Power iteration with two-sided bounds for hard-core bosons on a pentagonal bipyramid

The bonds ⟨ij⟩ are 1–2, 1–5, 1–6, 1–7, 2–3, 2–6, 2–7, 3–4, 3–6, 3–7, 4–5, 4–6, 4–7, 5–6, 5–7. N bosons, at most one to a site, have H = Σ [V nᵢnⱼ − t(bᵢ†bⱼ + bⱼ†bᵢ)]. Enclose the lowest eigenvalue E₀ for
  (a) N = 2; t = 1; V = 8
  (b) N = 2; t = 1; V = 3
  (c) N = 2; t = 1; V = 2
  (d) N = 2; t = 2; V = 3

Bounds are rounded outwards (lower ones down, upper ones up). Percentages come from the rounded numbers as printed.

(a) No off-diagonal element is positive, so by Perron–Frobenius some ground state is nonnegative and has every symmetry. Up to the site permutations (1 2 3 4 5), (6 7) and (1 2)(3 5), the amplitudes (with their weights) are ψ₁ on 1100000 (5), ψ₂ on 1010000 (5), ψ₃ on 1000010 (10), ψ₄ on 0000011 (1). The weight w counts the configurations that share an amplitude. H is symmetric for the squared norm Σ wψ², and ⟨H⟩ = Σ wψ(Hψ)/Σ wψ². On the amplitudes, H acts as
  (Hψ)₁ = 8ψ₁ − 2ψ₂ − 4ψ₃
  (Hψ)₂ = −2ψ₁ − 2ψ₂ − 4ψ₃
  (Hψ)₃ = −2ψ₁ − 2ψ₂ + 6ψ₃ − ψ₄
  (Hψ)₄ = −10ψ₃

For any positive ψ, E₀ lies between the least and the greatest ratio Hψ/ψ (Collatz–Wielandt), taken entry by entry. A well-chosen constant minus H amplifies the ground state. Apply 6 − H repeatedly, removing common factors. Each row gives valid bounds, rounded outwards, with the first entry that sets each, and the best are kept:
ψ | Hψ | least ratio | greatest ratio
(1, 1, 1, 1) | (2, −8, 1, −10) | −10.0000 (ψ₄) | 2.0000 (ψ₁)
(4, 14, 5, 16) | (−16, −56, −22, −50) | −4.4000 (ψ₃) | −3.1250 (ψ₄)
(20, 70, 26, 73) | (−84, −284, −97, −260) | −4.2000 (ψ₁) | −3.5616 (ψ₄)
(204, 704, 253, 698) | (−788, −2828, −996, −2530) | −4.0171 (ψ₂) | −3.6246 (ψ₄)
The last ψ has ⟨H⟩ = −15044140/3813454 ≤ −3.9450.

Hence −4.0171 ≤ E₀ ≤ −3.9450, a gap of 1.8% of the trial energy's depth below the best unsymmetrized configuration (at 0). Numerically (uncertified) E₀ ≈ −3.9501, so the lower bound has 93% of the slack.

(b) Now
  (Hψ)₁ = 3ψ₁ − 2ψ₂ − 4ψ₃
  (Hψ)₂ = −2ψ₁ − 2ψ₂ − 4ψ₃
  (Hψ)₃ = −2ψ₁ − 2ψ₂ + ψ₃ − ψ₄
  (Hψ)₄ = −10ψ₃

Apply 3 − H repeatedly:
ψ | Hψ | least ratio | greatest ratio
(1, 1, 1, 1) | (−3, −8, −4, −10) | −10.0000 (ψ₄) | −3.0000 (ψ₁)
(6, 11, 7, 13) | (−32, −62, −40, −70) | −5.7143 (ψ₃) | −5.3333 (ψ₁)
(50, 95, 61, 109) | (−284, −534, −338, −610) | −5.6800 (ψ₁) | −5.5409 (ψ₃)
(434, 819, 521, 937) | (−2420, −4590, −2922, −5210) | −5.6085 (ψ₃) | −5.5602 (ψ₄)
The last ψ has ⟨H⟩ = −44152840/7887964 ≤ −5.5974.

Hence −5.6085 ≤ E₀ ≤ −5.5974, a gap of 0.20% of the trial energy's depth below the best unsymmetrized configuration (at 0). Numerically E₀ ≈ −5.5975, so the lower bound has over 99% of the slack.

(c) Now
  (Hψ)₁ = 2ψ₁ − 2ψ₂ − 4ψ₃
  (Hψ)₂ = −2ψ₁ − 2ψ₂ − 4ψ₃
  (Hψ)₃ = −2ψ₁ − 2ψ₂ − ψ₄
  (Hψ)₄ = −10ψ₃

Apply 3 − H repeatedly:
ψ | Hψ | least ratio | greatest ratio
(1, 1, 1, 1) | (−4, −8, −5, −10) | −10.0000 (ψ₄) | −4.0000 (ψ₁)
(7, 11, 8, 13) | (−40, −68, −49, −80) | −6.1819 (ψ₂) | −5.7142 (ψ₁)
(61, 101, 73, 119) | (−372, −616, −443, −730) | −6.1345 (ψ₄) | −6.0684 (ψ₃)
The last ψ has ⟨H⟩ = (−113460 − 311080 − 323390 − 86870)/(18605 + 51005 + 53290 + 14161) ≤ −6.0907.

Hence −6.1345 ≤ E₀ ≤ −6.0907, a gap of 0.72% of the trial energy's depth below the best unsymmetrized configuration (at 0). Numerically E₀ ≈ −6.0908, so the lower bound has over 99% of the slack.

(d) Now
  (Hψ)₁ = 3ψ₁ − 4ψ₂ − 8ψ₃
  (Hψ)₂ = −4ψ₁ − 4ψ₂ − 8ψ₃
  (Hψ)₃ = −4ψ₁ − 4ψ₂ − ψ₃ − 2ψ₄
  (Hψ)₄ = −20ψ₃

Apply 5 − H repeatedly:
ψ | Hψ | least ratio | greatest ratio
(1, 1, 1, 1) | (−9, −16, −11, −20) | −20.0000 (ψ₄) | −9.0000 (ψ₁)
(14, 21, 16, 25) | (−170, −268, −206, −320) | −12.8750 (ψ₃) | −12.1428 (ψ₁)
(240, 373, 286, 445) | (−3060, −4740, −3628, −5720) | −12.8540 (ψ₄) | −12.6853 (ψ₃)
The last ψ has ⟨H⟩ = −25433580/1999630 ≤ −12.7191.

Hence −12.8540 ≤ E₀ ≤ −12.7191, a gap of 1.1% of the trial energy's depth below the best unsymmetrized configuration (at 0). Numerically E₀ ≈ −12.7193, so the lower bound has over 99% of the slack.